Bounds from concavity in the Emery model on the CuO₃ chain

Spin-½ holes move on an infinite one-dimensional lattice with sites A, B, C and D in each cell. A is copper, and the rest oxygen. Each cell's bonds, with the far end's cell offset in brackets, are of three types:
  α (Cu–O): A–B, B–A(1), with t = 1
  β (Cu–O): A–C, A–D, with t = 1
  γ (O–O): B–C, B–D, B–C(1), B–D(1), with t = 0.5
Coordination numbers are 4 for A, 6 for B, and 3 for C and D.

  H = −Σ_bonds t T_ij + Σ_sites [U d_i + ε n_i],

with T_ij = Σ_σ (c†_iσ c_jσ + h.c.), n_i = n_i↑ + n_i↓ and d_i = n_i↑ n_i↓. Here U = 6, ε = 0 on A; U = 3, ε = 4 on B, C and D. There are n = 1/4 holes per site, or 1 per cell, and e is the ground-state energy per site. Let x = 4 be the value of ε where it is not zero. What do energy bounds at other values of x prove about w = ⟨∂H/∂x⟩ per site, in any ground state at x = 4?

Bounds on e and w are rounded outwards (lower ones down, upper ones up). Gaps come from the printed numbers.

Here w = 0.25⟨n_i on B⟩ + 0.5⟨n_i on C and D⟩, averaged over equivalent terms. The ground state at x = 4 is a trial state at any other x, so e(x) ≤ e(4) + (x − 4)w. A lower bound at a larger x therefore limits w from below, and one at a smaller x from above.

Lower bounds come from Anderson's argument. In a symmetry-averaged state equivalent terms have equal means, so one cell of H − μ Σ n_i has the same mean as any cluster operator h with the same total coefficient for each type of term. That mean is at least the lowest level of h over all particle numbers. The equivalent sites are C ~ D. The coefficients are optimized on the sites B0 A1 B1 C1, and then on A0 B0 C0 D0 A1 B1 C1 D1, there with T_ij and S_i·S_j allowed on further pairs (S_i the spin at i), in 5 s a point. Sites are named by position, so B1 is site B of cell 1. Upper bounds are from matrix-product states of bond dimension up to 56. The gap between the two is given relative to the energy that the upper bound gains over uncorrelated sites, filled at random so as to minimize just the on-site terms. These have energy 0.

At x = 4, with sites numbered from 1 as listed, the coefficients on four sites, at μ = 0.5, round to
  h = −2(T_12 + T_23)/2 − 2 T_24 − 2(T_14 + T_34)/2 + 6 d_2 + 3(d_1 + d_3)/2 + 6 d_4 + 3.5(n_1 + n_3)/2 + 7 n_4 − 0.5 n_2.
With 0, 1, 2, … holes the lowest levels are about 0.00, −1.845, −1.846, 0.16, 3.00, 7.11, 12.51, 21.39, 35.00. The proved minimum gives e ≥ [−1.8460 + 0.5]/4 = −0.3365. A separate certificate, not shown, has less rounded coefficients, and its own minimum over all particle numbers gives −0.3363.

At x = 8, the coefficients on four sites, at μ = 3.066, round to
  h = −2(T_12 + T_23)/2 − 2 T_24 − 2(T_14 + T_34)/2 + 6 d_2 + 3(d_1 + d_3)/2 + 6 d_4 + 4.934(n_1 + n_3)/2 + 9.868 n_4 − 3.066 n_2.
The levels are about 0.00, −3.789, −3.789, −1.17, 2.15, 6.49, 11.37, 22.19, 38.47. The proved minimum gives e ≥ [−3.7895 + 3.066]/4 ≥ −0.1809.

The table's other lower bounds, including all those on 8 sites, come from separate certificates that are not shown. Unless stated otherwise, what follows uses the better lower bound in each row.
x | lower bound, 4 sites | lower bound, 8 sites | upper bound | gap
0 | −0.7820 | −0.7599 | – | –
1 | −0.6327 | −0.6058 | – | –
2 | −0.5088 | −0.4757 | −0.4271 | 11%
3 | −0.4108 | −0.3720 | – | –
4 | −0.3363 | −0.2938 | −0.2651 | 11%
6 | −0.2382 | −0.1962 | – | –
8 | −0.1809 | −0.1437 | −0.1362 | 5.5%
12 | −0.1202 | −0.0922 | – | –
16 | −0.0899 | −0.0676 | – | –

The chords from x = 4 are:
  to 0: w ≤ (−0.2651 + 0.7599)/4 ≤ 0.124
  to 1: w ≤ (−0.2651 + 0.6058)/3 ≤ 0.114
  to 2: w ≤ (−0.2651 + 0.4757)/2 ≤ 0.106
  to 3: w ≤ (−0.2651 + 0.3720) ≤ 0.107
  to 6: w ≥ (−0.1962 + 0.2651)/2 ≥ 0.034
  to 8: w ≥ (−0.1437 + 0.2651)/4 ≥ 0.030
  to 12: w ≥ (−0.0922 + 0.2651)/8 ≥ 0.021
  to 16: w ≥ (−0.0676 + 0.2651)/12 ≥ 0.016
So 0.034 ≤ w ≤ 0.106, from x = 6 and 2. The trial state has 0.057 (uncertified). With four sites the range is 0.021 to 0.122. The short chord to 3 is not the best, and over so small a step the gap 0.0287 amounts to 0.029 in w.

At x = 2 the best chords go to 4 and 0: w ≥ (−0.2938 + 0.4271)/2 ≥ 0.066 and w ≤ (−0.4271 + 0.7599)/2 ≤ 0.167, against 0.109 in the trial state.
At x = 8 the best chords go to 12 and 6: w ≥ (−0.0922 + 0.1362)/4 ≥ 0.011 and w ≤ (−0.1362 + 0.1962)/2 ≤ 0.030, against 0.017 in the trial state.
Thus w falls by at least 0.036 from x = 2 to 8. Concavity also fills in the table: e(5) is at least the average of −0.2938 and −0.1962, so at least −0.2450, and at most −0.2651 + 1 × (0.106) ≤ −0.1591.